Consistent marginals for the spin-1 Ising chain with single-ion anisotropy, a field along z and a field along x

Each site n ∈ ℤ has a spin Sₙ of length 1 (ħ = 1), and

H = Σₙ [−SˣₙSˣₙ₊₁ + 0.5 (Sᶻₙ)² − 2 Sᶻₙ − Sˣₙ].

Bound the ground-state energy per site, e, by requiring a cluster's density matrix to look translation invariant.

Gaps and percentages come from the printed, rounded numbers, unless stated otherwise.

On S₁S₂S₃, sharing each term equally among its copies gives

K = −(1/2) (Sˣ₁Sˣ₂ + Sˣ₂Sˣ₃) + (1/6) [(Sᶻ₁)² + (Sᶻ₂)² + (Sᶻ₃)²] − (2/3) (Sᶻ₁ + Sᶻ₂ + Sᶻ₃) − (1/3) (Sˣ₁ + Sˣ₂ + Sˣ₃),

whose translates add up to H. The lowest of the 27 levels of K is −2.327653. So e ≥ −2.32766 (bounds are verified and rounded outwards). Averaged over translations, the true state has the same reduced density matrix (marginal) on S₁S₂ and S₂S₃, and minimizing ⟨K⟩ under that condition raises the bound to −2.31534. To see what matters, each row below requires one more operator to have the same mean on all its copies in the cluster. Each was picked for its gain and simplicity, from up to 13 tried at that step. Any last rows that gained almost nothing are left out.

operator | copies' means in the previous optimal density matrix | e ≥ | part of the full gain so far
Sᶻₙ | 0.59, 0.47, 0.59 | −2.31692 | 87%
(Sᶻₙ)² | 0.630, 0.638, 0.630 | −2.31670 | 89%

The multipliers of these conditions add terms that cancel between translates. Rounded, they give the certificate

K′ = −0.5 Sˣ₁Sˣ₂ − 0.5 Sˣ₂Sˣ₃ + 0.125 (Sᶻ₁)² + 0.25 (Sᶻ₂)² + 0.125 (Sᶻ₃)² − 0.5 Sᶻ₁ − Sᶻ₂ − 0.5 Sᶻ₃ − 0.25 Sˣ₁ − 0.5 Sˣ₂ − 0.25 Sˣ₃.

The lowest of the 27 levels of K′ is −2.31645. So e ≥ −2.31645. This beats the last row, because rounding has also made the shares of Sˣₙ unequal. The full −2.31534 uses all the conditions, in a separate certificate.

On S₁…S₄, equal shares give −2.32790, and equal marginals on S₁S₂S₃ and S₂S₃S₄ give −2.315129.

operator | copies' means in the previous optimal density matrix | e ≥ | part of the full gain so far | lost if only this row is dropped (from unrounded values)
Sᶻₙ | 0.62, 0.48, 0.48, 0.62 | −2.31634 | 91% | 8%
(Sᶻₙ)² | 0.628, 0.635, 0.635, 0.628 | −2.31613 | 92% | 6%
SˣₙSˣₙ₊₁ | 0.707, 0.704, 0.707 | −2.31603 | 93% | 5%
SʸₙSʸₙ₊₁ | −0.031, −0.034, −0.031 | −2.31550 | 97% | 5%
Sᶻₙ(Sᶻₙ₊₁)² | 0.354, 0.351, 0.353 | −2.31541 | 98% | 0.7%

Rounded, the multipliers of these conditions give

K″ = 0.2 Sˣ₁Sˣ₂ − 1.46 Sˣ₂Sˣ₃ + 0.26 Sˣ₃Sˣ₄ + 0.24 (Sᶻ₂)² + 0.26 (Sᶻ₃)² − 0.08 Sᶻ₁ − 0.94 Sᶻ₂ − 0.96 Sᶻ₃ − 0.02 Sᶻ₄ − 0.24 Sˣ₁ − 0.26 Sˣ₂ − 0.26 Sˣ₃ − 0.24 Sˣ₄ + 0.16 Sʸ₁Sʸ₂ − 0.3 Sʸ₂Sʸ₃ + 0.14 Sʸ₃Sʸ₄ + 0.04 Sᶻ₁(Sᶻ₂)² − 0.04 Sᶻ₂(Sᶻ₃)².

The lowest of the 81 levels of K″ is −2.316034. So e ≥ −2.31604. The last row's −2.31541 uses the multipliers before rounding, and the full −2.315129 uses all the conditions, in separate certificates.

Matrix-product states of bond dimension χ give e ≤ −2.315110 (χ = 2) and −2.315113 (χ = 4 to 32). The best product state found has −2.311863, so the correlation energy is about 0.003250. The table's three lower bounds impose no condition, equal means for the terms of H, and equal marginals. The gap from the third to −2.315113 is given relative to the correlation energy.

cluster | states | no condition | terms of H | marginals | gap | time
S₁S₂ | 9 | −2.3196 | −2.3196 | −2.3196 | 138% | 0.01 s
S₁S₂S₃ | 27 | −2.32766 | −2.31537 | −2.31534 | 7.0% | 0.02 s
S₁…S₄ | 81 | −2.32790 | −2.315144 | −2.315129 | 0.49% | 0.1 s

Hence −2.315129 ≤ e ≤ −2.315113. The lower bound comes from the marginals on S₁…S₄, by a separate certificate that is not printed.

uncertified mean | optimum on 3 spins | on 4 | trial state
SˣₙSˣₙ₊₁ | 0.706 | 0.707 | 0.707
(Sᶻₙ)² | 0.631 | 0.631 | 0.631
Sᶻₙ | 0.544 | 0.544 | 0.544
Sˣₙ | 0.836 | 0.836 | 0.836

The optimum has entropy under 0.01 bits on S₁S₂S₃ but 0.01 on S₁S₂, a drop that no translation-invariant state can have. On S₁…S₄ the drop is 0.013 bits.

With coefficient g on O = Sˣₙ, equal marginals within S₁…S₄ and freshly optimized trial states with χ ≤ 16 give:

g | e ≥ | e ≤ | product state | gap | ⟨O⟩ at the optimum | in the trial state
−0.25 | −1.73448 | −1.73361 | −1.71918 | 6.0% | 0.666 | 0.674
−0.5 | −1.91412 | −1.91397 | −1.90616 | 1.9% | 0.757 | 0.758
−1 | −2.315129 | −2.315113 | −2.311863 | 0.49% | 0.836 | 0.836
−1.5 | −2.744508 | −2.744504 | −2.742860 | 0.24% | 0.878 | 0.878
−2 | −3.190420 | −3.190418 | −3.189495 | 0.22% | 0.904 | 0.904